IMS localization for one electron and a row of nuclei

(a) One electron has H = −∇² − Σ2Zᵢ/rᵢ in Rydberg units, with fixed charges Z = (2, 3, 2) on a line at x = (0, 9/2, 15/2). Enclose its lowest energy E₀, without the nuclei's repulsion.
(b) As in (a), with x = (0, 6, 10).
(c) As in (a), with x = (0, 15, 25).

Bounds are rounded outwards (lower ones down, upper ones up), and each ramp's cost is rounded up. Percentage gaps come from the rounded numbers as printed.

(a) Sharing the kinetic energy in proportion to the charges gives the united atom's energy. The united atom gives E₀ ≥ −(2 + 3 + 2)² = −49. To use the distances, write H = ΣJHJ − Σ|∇J|² for cut-offs J on overlapping slabs, with ΣJ² = 1. A cosine ramp of width w costs π²/(4w²) < 5/(2w²), and a slab pays for its narrower ramp. With the kinetic energy a slab's own nucleus gives at least −Z², and each other one at least −2Z over its distance from the slab.

With the ramps on [11/4, 15/4] and [21/4, 25/4], the slabs give
  around x = 0: −4 − 8 − 16/15 − 5/2 = −467/30 > −15.6
  around x = 9/2: −9 − 16/11 − 16/5 − 5/2 = −1777/110 > −16.2
  around x = 15/2: −4 − 16/21 − 8 − 5/2 = −641/42 > −15.3
and E₀ is at least the least of these.

The 1s state of charge Z has ⟨1/r⟩ = 1/R − (1/R + Z)e^(−2ZR) about a point at distance R. The 1s state at x = 9/2 gives E₀ ≤ −9 − 8/9 + 116e^(−27)/9 − 4/3 + 40e^(−18)/3 < −11.2.

So −16.2 ≤ E₀ ≤ −11.2, a gap of 45% of the upper bound's size.

(b) The united atom gives E₀ ≥ −(2 + 3 + 2)² = −49.

With the ramps on [7/2, 5] and [7, 17/2], the slabs give
  around x = 0: −4 − 6 − 4/5 − 10/9 = −536/45 > −12.0
  around x = 6: −9 − 8/7 − 8/3 − 10/9 = −877/63 > −14.0
  around x = 10: −4 − 4/7 − 6 − 10/9 = −736/63 > −11.7
and E₀ is at least the least of these.

The 1s state at x = 6 gives E₀ ≤ −9 − 2/3 + 38e^(−36)/3 − 1 + 13e^(−24) < −10.6.

So −14.0 ≤ E₀ ≤ −10.6, a gap of 32% of the upper bound's size.

(c) The united atom gives E₀ ≥ −(2 + 3 + 2)² = −49.

With the ramps on [10, 13] and [17, 20], the slabs give
  around x = 0: −4 − 3 − 1/3 − 5/18 = −137/18 > −7.62
  around x = 15: −9 − 2/5 − 4/5 − 5/18 = −943/90 > −10.48
  around x = 25: −4 − 4/17 − 3 − 5/18 = −2299/306 > −7.52
and E₀ is at least the least of these.

The 1s state at x = 15 gives E₀ ≤ −9 − 4/15 + 184e^(−90)/15 − 2/5 + 62e^(−60)/5 < −9.66.

So −10.48 ≤ E₀ ≤ −9.66, a gap of 8.5% of the upper bound's size.